Counting the bound states of the Gaussian-screened Coulomb potential

In the continuum in three dimensions, H = −½∇² + V(r) in atomic units, with V(r) = −e^(−0.0002r²)/r. For E = 0, −0.009 and −0.03, limit the number N(ℓ) of levels below E with angular momentum ℓ, and the total Σ(2ℓ + 1)N(ℓ).

Limits and their constants are rounded outwards to the digits shown (lower ones down, upper ones up), before being turned into whole counts. The tables' limits and the percentages come from the printed numbers.

In t = ln r, N(ℓ) counts the levels of −d²/dt² − q below −λ², where λ = ℓ + ½ and q = r²(E − V)/0.5. At E = 0, q = 2r e^(−0.0002r²), which peaks at r ≈ 50. As q ≤ 60.66 ≤ 8.5², only ℓ ≤ 7 can count (Hardy). Each nodal interval needs its own share of ∫q₊^p dt, where q₊ = max(q, 0) (Bargmann for p = 1, otherwise Glaser–Martin–Grosse–Thirring):
∫q₊ dt = 50√2 √π ≈ 125.33, times 1/2, gives N ≤ 62.67/λ
∫q₊² dt = 5000, times 3/16, gives N ≤ 937.5/λ³
∫q₊⁴ dt = 12500000, times 945/8192, gives N ≤ 1442000/λ⁷
∫√q₊ dt ≈ 25.637, times 2/π, gives N ≤ 16.33, as V is monotonic (Calogero–Cohn)
Solvable wells in t, with y ∝ r^b, give both limits. Morse's c + A(2y − y²) has ⌈(√A − √(λ² − c))/|b| − ½⌉ levels. Pöschl and Teller's c + Ay/(1 + y)² has ⌈(√(A + b²/4) − 2√(λ² − c))/b − ½⌉ levels. A negative count means none. Interval arithmetic proves:
(a) Aimed at ℓ = 5, y = (r/50)^(2/3) allows q ≥ −50.85 + 110(2y − y²), so N ≥ ⌈15.232 − 3√(λ² + 50.85)/2⌉.
(b) Aimed at ℓ = 0, y = r/54 allows q ≥ −0.08 + 56(2y − y²), so N ≥ ⌈6.983 − √(λ² + 0.08)⌉.
(c) Aimed at ℓ = 5, y = (r/45)^(5/2) allows q ≤ 18.45 + 184y/(1 + y)², so N ≤ ⌈4.949 − 4√(λ² − 18.45)/5⌉ for λ² > 18.45.
(d) Aimed at ℓ = 0, y = (r/39)^(5/4) allows q ≤ 0.06 + 252y/(1 + y)², so N ≤ ⌈12.210 − 8√(λ² − 0.06)/5⌉.
The table has the three integral limits that depend on λ, which are to be rounded down, and the lettered ones, which are to be rounded up. Then come the range that all the limits prove, Calogero and Cohn's included, and the true N from a validated node count.
ℓ | p=1 | p=2 | p=4 | (a) | (b) | (c) | (d) | proved | N
0 | 125.4 | 7500 | 185000000 | 4.50 | 6.40 | none | 11.52 | 7–12 | 8
1 | 41.8 | 278 | 84400 | 4.30 | 5.45 | none | 9.85 | 6–10 | 7
2 | 25.1 | 60.0 | 2370 | 3.89 | 4.46 | none | 8.23 | 5–9 | 6
3 | 17.91 | 21.9 | 225 | 3.31 | 3.47 | none | 6.63 | 4–7 | 4
4 | 13.93 | 10.3 | 38.6 | 2.58 | 2.47 | 3.88 | 5.03 | 3–4 | 3
5 | 11.4 | 5.64 | 9.48 | 1.72 | 1.47 | 2.21 | 3.42 | 2–3 | 2
6 | 9.65 | 3.42 | 2.95 | 0.75 | 0.47 | 1.05 | 1.82 | 1–2 | 1
7 | 8.36 | 2.23 | 1.09 | −0.30 | −0.53 | 0.04 | 0.22 | 0–1 | 0
The total, 149, is bracketed by 7 + 18 + 25 + 28 + 27 + 22 + 13 = 140 and 12 + 30 + 45 + 49 + 36 + 33 + 26 + 15 = 246. For ℓ ≤ 7, Bargmann alone allows 967, and all the integrals 442. Numerically, as λ rises from ½, N drops at λ ≈ 0.6800, 1.5842, 2.5013, 3.4327, 4.3786, 5.3391, 6.3133 and 7.3004. These have Σλ ≈ 31.5296 and Σλ³ ≈ 937.247, which are 50% and 99.97% of their Lieb–Thirring limits, 62.67 and 937.5.

At E = −0.009, q = 2r e^(−0.0002r²) − 0.018r², which peaks at r ≈ 30 and vanishes at 57.4. As q ≤ 33.92 ≤ 6.5², only ℓ ≤ 5 can count. The integrals are about 64.224, 1437.6, 1126900 and 17.555, so N ≤ 32.12/λ, 269.6/λ³, 130000/λ⁷ and 11.18.
(a) Aimed at ℓ = 4, y = r/30 allows q ≥ −7.18 + 41(2y − y²), so N ≥ ⌈5.903 − √(λ² + 7.18)⌉.
(b) Aimed at ℓ = 0, y = r/28 allows q ≥ −0.08 + 29(2y − y²), so N ≥ ⌈4.885 − √(λ² + 0.08)⌉.
(c) Aimed at ℓ = 4, y = (r/27)³ allows q ≤ 14.72 + 84y/(1 + y)², so N ≤ ⌈2.596 − 2√(λ² − 14.72)/3⌉ for λ² > 14.72.
(d) Aimed at ℓ = 0, y = r/57 allows q ≤ 57(2y − y²), so N ≤ ⌈7.050 − λ⌉.
ℓ | p=1 | p=2 | p=4 | (a) | (b) | (c) | (d) | proved | N
0 | 64.3 | 2160 | 16700000 | 3.17 | 4.31 | none | 6.55 | 5–7 | 5
1 | 21.5 | 79.9 | 7610 | 2.83 | 3.35 | none | 5.55 | 4–6 | 4
2 | 12.9 | 17.3 | 213 | 2.23 | 2.36 | none | 4.55 | 3–5 | 3
3 | 9.18 | 6.29 | 20.3 | 1.49 | 1.37 | none | 3.55 | 2–4 | 2
4 | 7.14 | 2.96 | 3.48 | 0.66 | 0.37 | 1.03 | 2.55 | 1–2 | 1
5 | 5.84 | 1.63 | 0.86 | −0.22 | −0.63 | −0.03 | 1.55 | 0 | 0
The total, 55, is bracketed by 5 + 12 + 15 + 14 + 9 = 55 and 7 + 18 + 25 + 28 + 18 = 96.

At E = −0.03, q = 2r e^(−0.0002r²) − 0.06r², which peaks at r ≈ 15 and vanishes at 28.4. As q ≤ 15.2 ≤ 4.5², only ℓ ≤ 3 can count. The integrals are about 29.691, 299.31, 47220 and 12.036, so N ≤ 14.85/λ, 56.13/λ³, 5448/λ⁷ and 7.67.
(a) Aimed at ℓ = 0, y = r/13 allows q ≥ −0.28 + 14(2y − y²), so N ≥ ⌈3.241 − √(λ² + 0.28)⌉.
(b) Aimed at ℓ = 2, y = r/16 allows q ≤ 0.73 + 15(2y − y²), so N ≤ ⌈3.373 − √(λ² − 0.73)⌉ for λ² > 0.73.
(c) Aimed at ℓ = 0, y = r/17 allows q ≤ 17(2y − y²), so N ≤ ⌈3.624 − λ⌉.
ℓ | p=1 | p=2 | p=4 | (a) | (b) | (c) | proved | N
0 | 29.7 | 450 | 698000 | 2.51 | none | 3.13 | 3–4 | 3
1 | 9.90 | 16.7 | 319 | 1.65 | 2.15 | 2.13 | 2–3 | 2
2 | 5.94 | 3.60 | 8.93 | 0.68 | 1.03 | 1.13 | 1–2 | 1
3 | 4.25 | 1.31 | 0.85 | −0.30 | −0.02 | 0.13 | 0 | 0
The total, 14, is bracketed by 3 + 6 + 5 = 14 and 4 + 9 + 10 = 23.